Gap of a frustration-free condensate with 5 modes

N bosons with annihilators a, b, c, d, e have the Hamiltonian H/N, where H = 2B₁†B₁ + 2B₂†B₂ + 2B₃†B₃ + B₄†B₄ + B₅†B₅ + B₆†B₆ + B₇†B₇ + 2B₈†B₈ and
B₁ = ab − b²
B₂ = ac − ad
B₃ = ac − bd
B₄ = ae − be
B₅ = 2bc − be
B₆ = c² − d²
B₇ = cd − d²
B₈ = 4cd − e²
Bound the least nonzero level Δ as N → ∞.

All bounds are rounded outwards (lower ones down, upper ones up). The percentage width comes from the printed bounds.

H is a sum of positive terms hᵢⱼ, one for each pair of particles. On monomials in the creation operators it acts by differentiation, and is an integer matrix. It conserves n(c) + n(d) + n(e). Two particles: H = [[2,−4], [−2,4]] on ab,b²; H = [[4,−2,−2], [−2,2,0], [−2,0,2]] on ac,ad,bd; H = [[1,0,−1], [0,4,−2], [−1,−2,2]] on ae,bc,be; H = [[2,0,−2,0], [0,33,−2,−16], [−2,−1,4,0], [0,−8,0,4]] on c²,cd,d²,e²; and H = 0 on any other pair. So a pair term has norm at most 36.947.

Upper bounds. A condensate φ on which every B vanishes has zero energy. Move one boson to an eigenvector of the weighted sum of ∇B∇Bᵀ/|φ|². That state is an eigenstate of H/N up to an error of order 1/√N, so each nonzero eigenvalue x is at least Δ. A search for condensates with low x gave these examples. By amplitudes a:b:c:d:e,
1:0:0:0:0 has [[0,0,0,0,0], [0,2,0,0,0], [0,0,4,−2,0], [0,0,−2,2,0], [0,0,0,0,1]], x(x − 1)(x − 2)(x² − 6x + 4) = 0, so Δ ≤ 3 − √5 ≤ 0.7640.
1:1:0:0:0 has [[2,−2,0,0,0], [−2,2,0,0,0], [0,0,8,−4,−2], [0,0,−4,4,0], [0,0,−2,0,1]]/2, x²(x − 2)(2x² − 13x + 12) = 0, so Δ ≤ (13 − √73)/4 ≤ 1.114.
0:0:1:1:−2 has [[6,−6,0,0,0], [−6,22,0,0,0], [0,0,37,27,32], [0,0,27,37,32], [0,0,32,32,32]]/6, x(3x − 2)(3x − 5)(x − 4)(x − 16) = 0, so Δ ≤ 2/3.
1:1:2:2:4 has [[26,−26,4,−4,0], [−26,26,−4,4,0], [4,−4,156,104,−130], [−4,4,104,152,−128], [0,0,−130,−128,129]]/26, x²(4394x³ − 82641x² + 273026x − 245280) = 0, so Δ ≤ 1.652.
1:1:1:1:2 has [[8,−8,2,−2,0], [−8,8,−2,2,0], [2,−2,45,23,−34], [−2,2,23,41,−32], [0,0,−34,−32,33]]/8, x²(32x³ − 540x² + 1931x − 1875) = 0, so Δ ≤ 1.689.

Lower bounds. H² sums products of pair terms that coincide (≥ 0), share one particle (T) or are disjoint (R ≥ 0). If T + tR ≥ κH for n particles and some fixed t, averaging over the n-subsets of N particles gives T + tR(n − 3)/(N − 3) ≥ κH(N − 2)/(n − 2). For large N the left side is at most H², so Δ ≥ κ/(n − 2). For n = 3, κ is the least generalized eigenvalue away from the zero mode. On the classes of connected states on which H acts:
a²b,ab²,b³: H = [[4,−4,0], [−4,8,−12], [0,−4,12]], T = [[8,−24,48], [−24,80,−168], [16,−56,120]], κ² − 12κ + 4 = 0, κ = 6 − 4√2
a²c,a²d,a²e,abc,abd,abe,b²c,b²d,b²e: H = [[8,−4,0,0,−2,0,0,0,0], [−4,4,0,0,0,0,0,0,0], [0,0,2,0,0,−1,0,0,0], [0,0,0,10,−2,−2,−4,−4,0], [−4,0,0,−2,6,0,0,−4,0], [0,0,−2,−2,0,5,0,0,−6], [0,0,0,−2,0,0,12,0,−4], [0,0,0,−2,−2,0,0,8,0], [0,0,0,0,0,−3,−4,0,8]], T = [[40,−24,0,4,−16,0,0,8,0], [−24,16,0,0,4,0,0,0,0], [0,0,2,0,0,−4,0,0,6], [8,0,0,68,−12,−18,−64,−40,28], [−32,8,0,−12,28,4,8,−32,0], [0,0,−8,−18,4,26,28,8,−48], [0,0,0,−32,4,14,104,8,−56], [8,0,0,−20,−16,4,8,40,0], [0,0,6,14,0,−24,−56,0,56]], 39κ⁸ − 1051κ⁷ + 9447κ⁶ − 23454κ⁵ − 113806κ⁴ + 735636κ³ − 1173680κ² + 199664κ + 26528 = 0, κ = −4.212
the 12 states connected to ac²: κ = −8.287
c³,c²d,cd²,ce²,d³,de²: H = [[6,0,−2,0,0,0], [0,68,−2,−16,−6,0], [−6,−2,70,0,−6,−16], [0,−16,0,4,0,0], [0,−2,−2,0,12,0], [0,0,−16,0,0,4]], T = [[24,0,−140,0,12,32], [0,2450,−194,−560,−432,32], [−420,−194,2724,16,−258,−592], [0,−560,16,128,96,0], [12,−144,−86,32,102,16], [96,32,−592,0,48,128]], 3κ⁵ − 240κ⁴ + 5089κ³ − 9280κ² − 107008κ + 196608 = 0, κ = −4.282
c²e,cde,d²e,e³: H = [[2,0,−2,0], [0,33,−2,−48], [−2,−1,4,0], [0,−8,0,12]], T = [[0,0,0,0], [0,256,0,−384], [0,0,0,0], [0,−64,0,96]], κ²(κ − 8) = 0, κ = 0
That proves nothing.
For n = 4, t = 1, κ is the least generalized eigenvalue away from the zero mode. On the classes of connected states on which H acts:
a³b,a²b²,ab³,b⁴: H = [[6,−4,0,0], [−6,12,−12,0], [0,−8,18,−24], [0,0,−6,24]], T + R = [[24,−48,48,0], [−72,192,−288,288], [48,−192,456,−864], [0,48,−216,576]], (κ − 12)(κ² − 30κ + 24) = 0, κ = 15 − √201
the 12 states connected to a³c: κ = −3.153
the 18 states connected to a²c²: κ = −7.581
the 20 states connected to ac³: κ = −4.308
the 9 states connected to c⁴: κ = 0.03380
c³e,c²de,cd²e,ce³,d³e,de³: H = [[6,0,−2,0,0,0], [0,68,−2,−48,−6,0], [−6,−2,70,0,−6,−48], [0,−16,0,12,0,0], [0,−2,−2,0,12,0], [0,0,−16,0,0,12]], T + R = [[24,0,−140,0,12,96], [0,2962,−194,−2064,−432,96], [−420,−194,3236,48,−258,−2160], [0,−688,16,480,96,0], [12,−144,−86,96,102,48], [96,32,−720,0,48,480]], 3κ⁵ − 288κ⁴ + 7585κ³ − 30288κ² − 81344κ + 245760 = 0, κ = −2.965
That proves nothing.

Lower bounds on Δ as n grows. Knabe's version uses only the n-particle gap ε and the pair term's norm, and the other columns are κ/(n − 2):
n | largest matrix | gap ε of H ≥ | Knabe (ε − 36.947)/(n − 2) | t = 0 | t = 1 | t = 100 | seconds
3 | 12 | 0.3229 | none | fails (≈ −8.3) | fails (≈ −8.3) | fails (≈ −8.3) | 0.04
4 | 20 | 0.8649 | none | fails (≈ −4.6) | fails (≈ −3.8) | fails (≈ −1.5) | 0.05
5 | 30 | 1.576 | none | fails (≈ −3.1) | fails (≈ −2.2) | 0.280 | 0.07
7 | 63 | 3.474 | none | fails (≈ −1.7) | fails (≈ −0.79) | 0.651 | 0.1
10 | 144 | 5.559 | none | fails (≈ −0.70) | 0.0861 | 0.6587 | 0.5
15 | 396 | 8.889 | none | fails (≈ −0.020) | 0.463 | 0.6621 | 6

So 0.6621 ≤ Δ ≤ 2/3, a width of 0.69% of the upper bound. A worst state (uncertified) at n = 15, t = 100 has mean composition 6:1:15:16:62%, against 0:0:17:17:67% (100% in all before rounding) for the best condensate above.